Delsarte–Yudin and Cohn–Woo three-point bounds for 24 axes on ℝP³ with the Gaussian core exp(−8r²)

N = 24 undirected axes in ℝ⁴ act as classical particles. Two at an angle θ have the distance r = sin θ. (As unit quaternions they are orientations of a rigid body, and θ is half the rotation angle.) The energy E sums exp(−8r²) over all 276 pairs, and E₀ is its minimum.

Bounds are rounded outwards (lower ones down, upper ones up). The percentages that pairs and triples leave or close come from the printed bounds, and shares of the slack are rounded so that they add up.

With t = cos²θ, a pair has f(t) = exp(8t − 8). The zonal polynomials of ℝP³ are P₁ = (4t − 1)/3, P₂ = (16t² − 12t + 1)/5, P₃ = (64t³ − 80t² + 24t − 1)/7, P₄ = (256t⁴ − 448t³ + 240t² − 40t + 1)/9, … By the addition theorem, each structure factor S_k = 1 + (1/12) Σ_pairs P_k(t) is a sum of squares. For h = Σ c_k P_k,
E = 288 c₀ − 12 h(1) + Σ_pairs (f − h) + 12 Σ_(k≥1) c_k S_k,
so E₀ ≥ 288 c₀ − 12 h(1) if h ≤ f and c₁, c₂, … ≥ 0.

Where should h touch f? The uniform moments are ⟨t^j⟩ = 1/4, 1/8, 5/64, 7/128, … If S₁ to S_m vanished, a particle's 23 partners would have Σ t^j = 24⟨t^j⟩ − 1 = 5, 2, 7/8, 5/16, … up to j = m. Rule m, the Gauss or Radau quadrature for these sums, puts w partners at each root t of a polynomial. As f's derivatives are nonnegative, its Hermite interpolant there is an h ≤ f. Each has c_k ≥ 0, and proves E₀ ≥ 12 Σ w f. The last column is the rule's own 1 + Σ w P_(m+1)(t), which no real configuration can make negative. All entries are calculated from the unrounded t and w.
m | polynomial | t (w) | f(t) | lower bound | S_(m+1)
1 | 23t − 5 | 5/23 (23) | 0.001910 | 0.527 | −2.9
2 | t(5t − 2) | 0 (10.5), 2/5 (12.5) | 0.0003355, 0.008230 | 1.276 | −0.69
3 | 56t² − 27t + 1 | 0.040 (12.86), 0.442 (10.14) | 0.0004636, 0.01149 | 1.4700 | 2.1
At m = 4, the rule has a root outside (0, 1). Rule 3 has S₅ = 1.9, S₆ = −0.93, S₇ = 2.0, S₈ = 1.0, S₉ = 1.3. Imposing S_k ≥ 0 up to k = 16 gives 1.4874.

For an explicit h of degree 3, round the nodes to 0.05, 0.05, 0.45, 0.45 (doubled where h is tangent). Calculated unrounded and shown to 6 decimals, f's divided differences are
order 0: 0.0005, 0.0005, 0.012277, 0.012277
order 1: 0.004004, 0.029442, 0.098219
order 2: 0.063597, 0.171941
order 3: 0.270862
h = 0.0005 + 0.004004(t − 0.05) + 0.063597(t − 0.05)² + 0.270862(t − 0.05)²(t − 0.45)
= 0.000155 + 0.01051t − 0.085377t² + 0.270862t³
= 0.013271 + 0.074127 P₁ + 0.079125 P₂ + 0.029626 P₃.
Here f − h = (t − 0.05)²(t − 0.45)² f⁽⁴⁾(ξ)/24 ≥ 0, h(1) = 0.196149 and E₀ ≥ 1.468.

Could real particles follow rule 3? Call its shells A, B. The polynomials ℓ_a = Σ ℓ_ak P_k that are 1 on shell a and 0 on the others are 0.4778 − 1.869 P₁, 0.5222 + 1.869 P₁. Sums of their products would be uniform averages, so a pair in shell c, at t, would carry 24 Σ ℓ_ak ℓ_bk P_k(t)/n_k − ℓ_a(1)δ_bc − ℓ_b(1)δ_ac triangles with the other sides a and b, where n_k = 1, 9 counts harmonics. The table uses the unrounded t and ℓ.
ab on c | Gram determinant (best signs) | count
AA on A | 0.895 | 5.657
AB on A | 0.531 | 6.2
BB on A | 0.254 | 3.943
AA on B | 0.531 | 7.859
AB on B | 0.254 | 4.998
BB on B | 0.262 | 4.145
The counts aren't all integers.

For three distinct particles x, y, z let u = x·y, v = x·z, p = y·z − uv and q = (1 − u²)(1 − v²). The zonal polynomials of the azimuths about x become Q₀ = 1, Q₁ = p, Q₂ = (3p² − q)/2, Q₃ = (5p³ − 3pq)/2, Q₄ = (35p⁴ − 30p²q + 3q²)/8, Q₅ = (63p⁵ − 70p³q + 15pq²)/8, … Averaged over triples, for i, j of the parity of k, M_k[i, j] = 22⟨u^i v^j Q_k⟩ + ⟨u^(i+j) (1 − u²)^k⟩ is positive semidefinite, by the same addition theorem, and the Gram determinant requires q ≥ p². A semidefinite program adds this up to total degree D, and interval arithmetic verifies its bound.
D | moments | nearest shells t (w) with w > 0.06, uncertified | lower bound | seconds
12 | 33 | 0 (5.7), 0.09 (7.6), 0.45 (9.7) | no gain | 0.2
16 | 63 | 0 (4.6), 0.04 (5), 0.13 (3.9), 0.45 (9.4), 0.57 (0.1) | 1.4982 | 0.6
20 | 107 | 7×10⁻⁵ (6.2), 0.07 (4.9), 0.16 (2.5), 0.37 (1.4), 0.46 (8.1) | 1.5065 | 6.1
24 | 168 | 0.01 (7.6), 0.12 (5.6), 0.28 (0.8), 0.45 (9) | 1.5087 | 31

The best of 1000 numerical descents has, numerically, the same distances around every particle. Its pairs lie at t = 0 (×60), 0.033 (×48), 1/8 (×48), 3/8 (×48), 0.467 (×48), 1/2 (×24), where f = 0.0003355, 0.0004385, 0.0009119, 0.006738, 0.01401, 0.01832 (at the unrounded t). Its verified energy gives 1.5087 ≤ E₀ ≤ 1.5205. Pairs alone leave 2.2% of the upper bound. Triples close 0% of that at D = 12, 32.6% at D = 16, 57.7% at D = 20 and 64.4% at D = 24, leaving 0.78%.

At D = 20 the gain over pairs (uncertified) falls to 94% without M₀, 59% without M₁, 60% without M₂, 68% without M₃ and 92% without M₄. It stays above 95% without any one of q ≥ p² and M₅. These tests don't cover the other constraints. At D = 24, S₁ to S₇ are 0, 0, 0.0056, 2.3, 1.2, 0.41, 0.50 in the relaxed optimum (where 0 means under 10⁻⁴) and 0, 0, 0, 2.3, 1.1, 0.35, 0.80 in the trial. On the trial, the certificate's slack comes from penalized triangles (40%), M₄ (22%), M₂ (15%), M₅ (8%), M₆ (6%) and smaller terms (9%).